Error bounds on the C–H midpoint density in H₂CBH

H₂CBH is planar (yz), with C–B–H′ in that order along the twofold axis z. It has C–H = 1.10 Å, C–B = 1.38 Å, B–H′ = 1.19 Å and ∠HCB = 122°. Ĥ is the Coulomb Hamiltonian of 8 electrons (6 more are frozen) in 9 orbitals: 4a₁² 1b₂² 5a₁² 1b₁² of Hartree–Fock (RHF) in cc-pVDZ, and the lowest 5 of the 6 virtual combinations closest to the STO-3G space. Its rounded integrals define a finite-basis problem, not the continuum one. Energies are in mEh, with totals counted from E(RHF) = −64.227 Eh. The Fock levels are 4a₁ −641 (41% on B), 1b₂ −559 (51% on C), 5a₁ −548 (38% on C), 1b₁ −330 (58% on C), 2b₂ 195 (89% on B), 2b₁ 319 (58% on B), 6a₁ 505 (48% on B), 7a₁ 644 (49% on H) and 3b₂ 728 (49% on C). Percentages are uncertified weights of orbitals on sets of like atoms and, below, of vectors in excitations i → a of the RHF determinant (only the largest are listed).

ψ is the lowest of 1408 ¹A₁ states (in C₂v), and A is the C–H midpoint density, the density of all electrons halfway between those nuclei, averaged over the 2 such bonds (in a₀⁻³). Operators are projected on these states. Enclose ⟨A⟩ in ψ from the means E, a and standard deviations σ, Δ of Ĥ, A in trial states φ: configuration interaction truncated by excitation rank. A sharp floor under the second level may be used. Bounds are rounded outwards. Widths are taken from the printed bounds; other table entries, intermediate steps and diagnostics use unrounded values.

As an exception, ratios quoted in the text come from the printed numbers. Bounds on sin θ and the margin after ± are rounded up, and the worst-case cos θ down.

The one-electron matrix of A has the rounded eigenvalues 0 (×7), 0.063, 0.1127, and the frozen electrons add 0.0748. Filling the unrounded ones from either end with 4 pairs gives A₋ = 0.074 ≤ A ≤ A₊ = 0.427. Shell by shell, RHF gives 0.07480 (frozen electrons) + 2×0.01407 (4a₁) + 2×0.06556 (1b₂) + 2×0.01968 (5a₁) ≈ 0.2734. The determinant's Δ² = 2×0.0550² (1b₂ → 3b₂) + 2×0.0238² (5a₁ → 7a₁) + 2×0.0201² (4a₁ → 7a₁) + 2×0.00790² (1b₂ → 2b₂) + … ≈ 0.0903², and its σ² = 304² is 15% 1b₁² → 2b₁², 12% 1b₂² → 3b₂² and 8.1% 1b₂ 5a₁ → 7a₁ 3b₂. The second ¹A₁ level (43% 1b₂ → 2b₂), rounded down, is β = 319. A verified Cholesky factorization of Ĥ − β plus a rank-one term proves that only ψ lies below it (this step needs the whole matrix, and is not timed below).

Write ψ = φ cos θ + χ sin θ, with χ ⊥ φ. Any admixture of levels above β adds to the spread of φ's energy, so (Temple, Eckart) tan θ ≤ σ/(β − E), which for CISD is 85.62/(319 + 63.5): at worst, sin θ = 0.2185 and cos θ = 0.9758. If B ⪰ 0 has mean b in φ, Cauchy–Schwarz gives ⟨B⟩ ≥ ⟨ψ|B|φ⟩²/b ≥ (b cos θ − Δ sin θ)²/b for a positive bracket (Weinhold). Here a = 0.2712 and Δ = 0.08429. For B = A − 0.074 the bracket is 0.1972×0.9758 − 0.08429×0.2185 = 0.1740, so ⟨A⟩ ≥ 0.074 + 0.1740²/0.1972 ≈ 0.227. For B = 0.427 − A the bracket is 0.1558×0.9758 − 0.08429×0.2185 = 0.1336, so ⟨A⟩ ≤ 0.427 − 0.1336²/0.1558 ≈ 0.313. Without Δ, the bound a ± (A₊ − A₋) sin θ = 0.2712 ± 0.0772 is 1.8 times as wide.

The same steps for each trial state, with the milliseconds taken to find it, give:
φ | dimension | ms | E | σ | a | Δ | sin θ ≤ | lower | upper
RHF | 1 | <0.1 | 0.0 | 304 | 0.2734 | 0.0903 | 0.690 | 0.107 | 0.412
CISD | 73 | 1 | −63.5 | 85.6 | 0.2712 | 0.0843 | 0.219 | 0.227 | 0.313
CISDT | 289 | 5 | −64.5 | 72.7 | 0.2708 | 0.0843 | 0.187 | 0.234 | 0.306
CISDTQ | 737 | 67 | −66.4 | 13.3 | 0.2707 | 0.0839 | 0.0345 | 0.264 | 0.277
CISDTQ5 | 1144 | 210 | −66.5 | 8.30 | 0.2707 | 0.0839 | 0.0216 | 0.2669 | 0.2744
CISDTQ56 | 1357 | 360 | −66.5 | 0.918 | 0.27068 | 0.0839 | 0.00239 | 0.27027 | 0.27108

The RHF value, 0.273423, is first excluded by CISDTQ56, and that proves that correlation in this space lowers ⟨A⟩ by 0.00234 to 0.00316 a₀⁻³. The width at CISDTQ56 is 30% of 0.00274, the distance from RHF's 0.27342 to the uncertified true 0.27068.

Diagonalization (uncertified) gives E₀ = −66.49 and ⟨A⟩ = 0.270677, and locates the slack. For some of the trial states, the table compares the bound on sin θ that an exact E₀ would allow with the true value, and then shows what the error χ is made of and how much it changes ⟨A⟩:
φ | E − E₀ | Eckart's √((E − E₀)/(β − E₀)) | true sin θ | χ | unsigned cosine of χ and (A − a)φ | linear term, sin 2θ ⟨χ, Aφ⟩ | ⟨A⟩ − a
CISD | 3.0 | 0.089 | 0.038 | 54% quadruples | 0.065 | −0.00042 | −0.00048
CISDT | 2.0 | 0.073 | 0.029 | 91% quadruples | 0.020 | −0.00010 | −0.00013
CISDTQ | 0.047 | 0.012 | 0.0037 | 64% 5-fold excitations | 0.024 | −1.4×10⁻⁵ | −1.5×10⁻⁵
CISDTQ5 | 0.017 | 0.0067 | 0.0021 | 97% 6-fold excitations | 0.0016 | −5.5×10⁻⁷ | −8.2×10⁻⁷
CISDTQ56 | 0.00017 | 0.00066 | 0.00018 | 74% 7-fold excitations | 0.0030 | −9.3×10⁻⁸ | −9.5×10⁻⁸

At CISDT, the bound on sin θ is 6.4 times the truth: it allows for an error only 385 above E₀, while the root-mean-square excitation is 2470. For CISDT, (A − a)φ is 94% singles and χ mainly quadruples, and taking the two as parallel overstates the linear term 50-fold.

With CISDTQ56's sin θ ≤ 0.00239, the same quantity at some other places is bounded too:
place | range | RHF | a | Δ | lower | upper
C–B | [0.104, 0.303] | 0.2763 | 0.27419 | 0.0479 | 0.27395 | 0.27442
B–H′ | [0.002, 0.212] | 0.1859 | 0.18510 | 0.0467 | 0.18487 | 0.18533

This proves the order B–H′ < C–H < C–B.

Varying C–B, with new orbitals, CISDTQ56 gives:
C–B | β − E | σ | sin θ ≤ | range | a | Δ | lower | upper
1.20 Å | 434 | 0.917 | 0.00212 | [0.064, 0.435] | 0.26467 | 0.0887 | 0.26429 | 0.26505
1.38 Å | 385 | 0.918 | 0.00239 | [0.074, 0.427] | 0.27068 | 0.0839 | 0.27027 | 0.27108
1.60 Å | 332 | 0.957 | 0.00289 | [0.091, 0.421] | 0.27677 | 0.0790 | 0.27631 | 0.27723
1.90 Å | 253 | 1.39 | 0.00548 | [0.109, 0.413] | 0.2816 | 0.0745 | 0.2808 | 0.2825

So ⟨A⟩ rises at each step from 1.20 Å to 1.90 Å.